Barta and Temple with polynomials for a linear-plus-quadratic potential in a box

(a) A particle in the interval 0 < x < 1, with ψ = 0 on the boundary, has H = −d²/dx² + V with V = 2x² − 12x (ħ²/2m = 1). E₀ is its lowest energy. Enclose E₀.
(b) As in (a), with V = 12x² − 12x.

Bounds are rounded outwards (lower ones down, upper ones up), the second level without V is rounded down, and energy variances are rounded up. Gaps and percentages come from the rounded numbers as printed.

(a) Writing ψ = xf(x) makes f a radial function in 3 dimensions, with ∇²f = f″ + 2f′/x and weight x².

If f > 0 inside, Barta's inequality gives E₀ ≥ inf U, where U = Hf/f.

For f = (1 − x)(1 + x) = 1 − x², Hf = 6 − 12x + 2x² + 12x³ − 2x⁴, and
  (1 − x)(1 + x)(U − 19/8) = 29/8 − 12x + 35x²/8 + 12x³ − 2x⁴ = (x − 1/2)²[x(10 − 2x) + 29/2] + 3x²/8 ≥ 0
so E₀ ≥ 19/8 = 2.375.

For f = (1 − x)(1 + x − x²/3) = 1 − 4x²/3 + x³/3, Hf = 8 − 16x + 2x² + 16x³ − 20x⁴/3 + 2x⁵/3, and
  (1 − x)(3 + 3x − x²)(U − 17/6) = 31/2 − 48x + 52x²/3 + 271x³/6 − 20x⁴ + 2x⁵ = (x − 1/2)²[2x(x − 9/2)² + (334/21 − 83x/6)] + (1369/42)(x − 22/37)² ≥ 0
so E₀ ≥ 17/6 > 2.833.

Without V the second level of this sector is 4π² > 39. As
  V + 10 = 10 − 12x + 2x² = (1 − x)(10 − 2x) ≥ 0
H's second level is E₁ ≥ 39 − 10 = 29 = ρ. If E₁ ≥ ρ, then (H − E₀)(H − ρ) ≥ 0, so a state of mean energy η < ρ and variance σ² gives Temple's bounds η − σ²/(ρ − η) ≤ E₀ ≤ η.

For f = 1 + x − 7x²/2 + 3x³/2, (H − 4)f = −2/x + 17 − 34x + 4x² + 38x³ − 25x⁴ + 3x⁵. Averaging over the normalized measure, ⟨xⁿ⟩ = 3/(n + 3). Then
  ‖f‖² = ⟨1 + 2x − 6x² − 4x³ + 61x⁴/4 − 21x⁵/2 + 9x⁶/4⟩ = 1 + 3/2 − 18/5 − 2 + 183/28 − 63/16 + 3/4 = 139/560
  (f, (H − 4)f) = ⟨−2/x + 15 − 10x − 185x²/2 + 373x³/2 − 52x⁴ − 149x⁵ + 295x⁶/2 − 48x⁷ + 9x⁸/2⟩ = −3 + 15 − 15/2 − 111/2 + 373/4 − 156/7 − 447/8 + 295/6 − 72/5 + 27/22 = 769/9240
  ‖(H − 4)f‖² = ⟨4/x² − 68/x + 425 − 1172x + 1140x² + 1120x³ − 3430x⁴ + 2106x⁵ + 1040x⁶ − 1876x⁷ + 853x⁸ − 150x⁹ + 9x¹⁰⟩ = 12 − 102 + 425 − 879 + 684 + 560 − 1470 + 3159/4 + 1040/3 − 2814/5 + 2559/11 − 75/2 + 27/13 = 7121/8580
so η = 4 + (769/9240)/(139/560) = 19886/4587 and σ² = (7121/8580)/(139/560) − (1538/4587)² < 3.24. Thus E₀ ≥ 19886/4587 − 3.24/(29 − 19886/4587) > 4.203.

So 4.203 ≤ E₀ ≤ 4.336, a gap of 1.3% of the kinetic energy (9.98). Numerically (uncertified) E₀ ≈ 4.3259. On the same scale the lower bounds 2.375, 2.833 and 4.203 miss it by 20%, 15% and 1.2%, and the upper by 0.10%.

(b) For f = (1 − x)(1 + x/2) = 1 − x/2 − x²/2, Hf = 1/x + 3 − 12x + 18x² − 6x⁴, and
  x(1 − x)(2 + x)(U − 9/2) = 2 − 3x − 39x²/2 + 81x³/2 − 12x⁵ = x(x − 1/2)²[(1 − x)(24 + 12x) + 15/2] + 15(x − 29/80)² + 37/1280 ≥ 0
so E₀ ≥ 9/2 = 4.5.

For f = (1 − x)(1 + x − x²) = 1 − 2x² + x³, Hf = 12 − 24x + 12x² + 24x³ − 36x⁴ + 12x⁵, and
  (1 + x − x²)(U − 33/5) = 27/5 − 93x/5 + 33x²/5 + 24x³ − 12x⁴ = (x − 1/2)²[12x(1 − x) + 108/5] ≥ 0
so E₀ ≥ 33/5 = 6.6.

As
  V + 3 = 3 − 12x + 12x² = 12(x − 1/2)² ≥ 0
H's second level is E₁ ≥ 39 − 3 = 36 = ρ.

For f = 1 − 2x² + x³, (H − 7)f = 5 − 24x + 26x² + 17x³ − 36x⁴ + 12x⁵. Averaging over the normalized measure, ⟨xⁿ⟩ = 3/(n + 3). Then
  ‖f‖² = ⟨1 − 4x² + 2x³ + 4x⁴ − 4x⁵ + x⁶⟩ = 1 − 12/5 + 1 + 12/7 − 3/2 + 1/3 = 31/210
  (f, (H − 7)f) = ⟨5 − 24x + 16x² + 70x³ − 112x⁴ + 4x⁵ + 89x⁶ − 60x⁷ + 12x⁸⟩ = 5 − 18 + 48/5 + 35 − 48 + 3/2 + 89/3 − 18 + 36/11 = 13/330
  ‖(H − 7)f‖² = ⟨25 − 240x + 836x² − 1078x³ − 500x⁴ + 2732x⁵ − 2159x⁶ − 600x⁷ + 1704x⁸ − 864x⁹ + 144x¹⁰⟩ = 25 − 180 + 2508/5 − 539 − 1500/7 + 2049/2 − 2159/3 − 180 + 5112/11 − 216 + 432/13 = 3173/30030
so η = 7 + (13/330)/(31/210) = 2478/341 and σ² = (3173/30030)/(31/210) − (91/341)² < 0.645. Thus E₀ ≥ 2478/341 − 0.645/(36 − 2478/341) > 7.2444.

So 7.2444 ≤ E₀ ≤ 7.2669, a gap of 0.23% of the kinetic energy (9.87). Numerically (uncertified) E₀ ≈ 7.25903. On the same scale the lower bounds 4.5000, 6.6000 and 7.2444 miss it by 28%, 6.7% and 0.15%, and the upper by 0.080%.